Lowest energy at 4 flux quanta per cell in a square lattice with plane group p4

A spinless charge in the infinite plane has H = (−i∇ − A)² + V, with

V = 0.05 C₁ + 0.1 C₂ + 0.05 C₃
C₁ = cos x + cos y
C₂ = cos x cos y
C₃ = cos(2x + y) + cos(x − 2y)

Lengths are in units of a/2π and energies of (2πħ/a)²/2m, for a square of side a. Reciprocal vectors G = (h, j) have integer entries, and |G|² = h² + j². The field B = curl A is uniform, and B times the cell's area is 2π × 4. Bound the bottom E₀ of the spectrum.

Bounds are rounded outwards (lower ones down, upper ones up) unless marked ≈, and the factors exp(−X/2) and √(1 − exp(−X)) below are rounded up. Percentages come from the printed numbers.

The cell's area is 4π², so B ≈ 0.63661977, and without V the Landau levels are (2n + 1)B. Term by term V ≥ −(0.05×2 + 0.1×1 + 0.05×2) = −0.3, and subdividing the cell proves V ≥ v = −0.127. Hence E₀ ≥ B + v ≥ 0.5096. By the diamagnetic inequality, E₀ is also at least its value with no field, which plane waves put above −0.0040. To mix the two, let K = (−i∇ − A)² ≥ B and write H = 0.9K + (0.1K + V). The bracket is at least the bottom of −0.1∇² + V, which plane waves put above −0.0234. So E₀ ≥ 0.9B − 0.0234 ≥ 0.5495, better than either.

Let P project on the lowest Landau level. It turns a wave exp(iG·r) into exp(−X/2) times a unitary, with X = |G|²/2B. These are the waves of V and V²:

wave | G² | sum of coefficients' sizes ≤ | X | exp(−X/2) ≤
C₁ | 1 | 2 | 0.785 | 0.676
C₂ | 2 | 1 | 1.571 | 0.456
C₃ | 5 | 2 | 3.93 | 0.141
C₄ = cos 2x + cos 2y | 4 | 2 | 3.142 | 0.208
C₅ = cos(2x − y) + cos(x + 2y) | 5 | 2 | 3.93 | 0.141
C₆ = cos 2x cos 2y | 8 | 1 | 6.28 | 0.044
C₇ = cos 3x + cos 3y | 9 | 2 | 7.07 | 0.030
C₈ = cos(3x + y) + cos(x − 3y) | 10 | 2 | 7.85 | 0.020
C₉ = cos(3x − y) + cos(x + 3y) | 10 | 2 | 7.85 | 0.020
C₁₀ = cos(3x + 2y) + cos(2x − 3y) | 13 | 2 | 10.2 | 0.007
C₁₁ = cos(4x + 2y) + cos(2x − 4y) | 20 | 2 | 15.7 | 0.001

So ‖PVP‖ ≤ 0.1×0.676 + 0.1×0.456 + 0.1×0.141 = 0.1273. Each wave leaks out of the level with amplitude √(1 − exp(−X)), so the squared coupling to higher levels is at most (0.1×0.738 + 0.1×0.891 + 0.1×0.991)² ≤ 0.0687. It's also at most ‖PV²P‖, and
V² = 0.0075 + 0.0075 C₁ + 0.01 C₂ + 0.0025 C₃ + 0.00625 C₄ + 0.005 C₅ + 0.0075 C₆ + 0.0025 C₇ + 0.0025 C₈ + 0.0025 C₉ + 0.0025 C₁₀ + 0.00125 C₁₁
makes that at most 0.0075 + 0.015×0.676 + 0.01×0.456 + 0.005×0.141 + 0.0125×0.208 + 0.01×0.141 + 0.0075×0.044 + 0.005×0.03 + 0.005×0.02 + 0.005×0.02 + 0.005×0.007 + 0.0025×0.001 ≤ 0.0277. The two blocks of H are at least B − 0.1273 ≥ 0.50931 and 3B + v ≥ 1.78285. The 2×2 matrix with that diagonal and squared coupling 0.0277 gives E₀ ≥ 0.4879, which is no improvement. From above, the level's Gaussian state damps each wave by exp(−X). Centred at (1, 1)π, where C₁ ≈ −2.00, C₂ ≈ 1.00 and C₃ ≈ −2.00, it gives E₀ ≤ 0.6099.

The unitaries for (1, 0) and (0, 1) commute up to exp(±2πi × 1/4), so they reduce to 4×4 clock and shift matrices, times phases exp(iθ₁) and exp(iθ₂). Now let P keep N levels. At each θ, Ritz's method gives an upper bound. Any E < (2N + 1)B + v is a lower one if no eigenvalue falls below it on subtracting [PV²P − (PVP)²]/[(2N + 1)B + v − E] (Schur). The best state's energy is stationary in θ, so a grid of half-spacing δ misses it by at most ½Σ|V(G)|(|h| + |j|)²δ² ≈ 0.700δ², an allowance that the lower bounds include.

N | (2N + 1)B + v | E₀ ≥ | E₀ ≤ | width/(B − E₀) | allowance for θ | time
1 | 1.78 | 0.5993 | 0.6014 | 5.8% | 1.6×10⁻⁵ | 2.6 s
2 | 3.06 | 0.60031 | 0.60113 | 2.3% | 1.6×10⁻⁵ | 2.7 s
4 | 5.60 | 0.60060 | 0.60087 | 0.75% | 1.8×10⁻⁶ | 3.1 s
8 | 10.70 | 0.600662 | 0.600682 | 0.056% | 1.8×10⁻⁶ | 4.4 s
20 | 25.97 | 0.6006632 | 0.6006651 | 0.0053% | 1.8×10⁻⁶ | 19 s

So 0.6006632 ≤ E₀ ≤ 0.6006651, and the lattice lowers the energy by between 0.0359546 and 0.0359566. The lowest level's upper bound alone finds 98% of the proved 0.0359546. At other fields:

flux quanta | B | E₀ | B − E₀
0 | 0 | [−0.0040, −0.0039] | [0.0039, 0.0040]
2 | 0.31831 | [0.2867, 0.2869] | [0.0314, 0.0317]
4 | 0.63661977 | [0.6006632, 0.6006651] | [0.0359546, 0.0359566]
8 | 1.27324 | [1.2181, 1.2182] | [0.0550, 0.0552]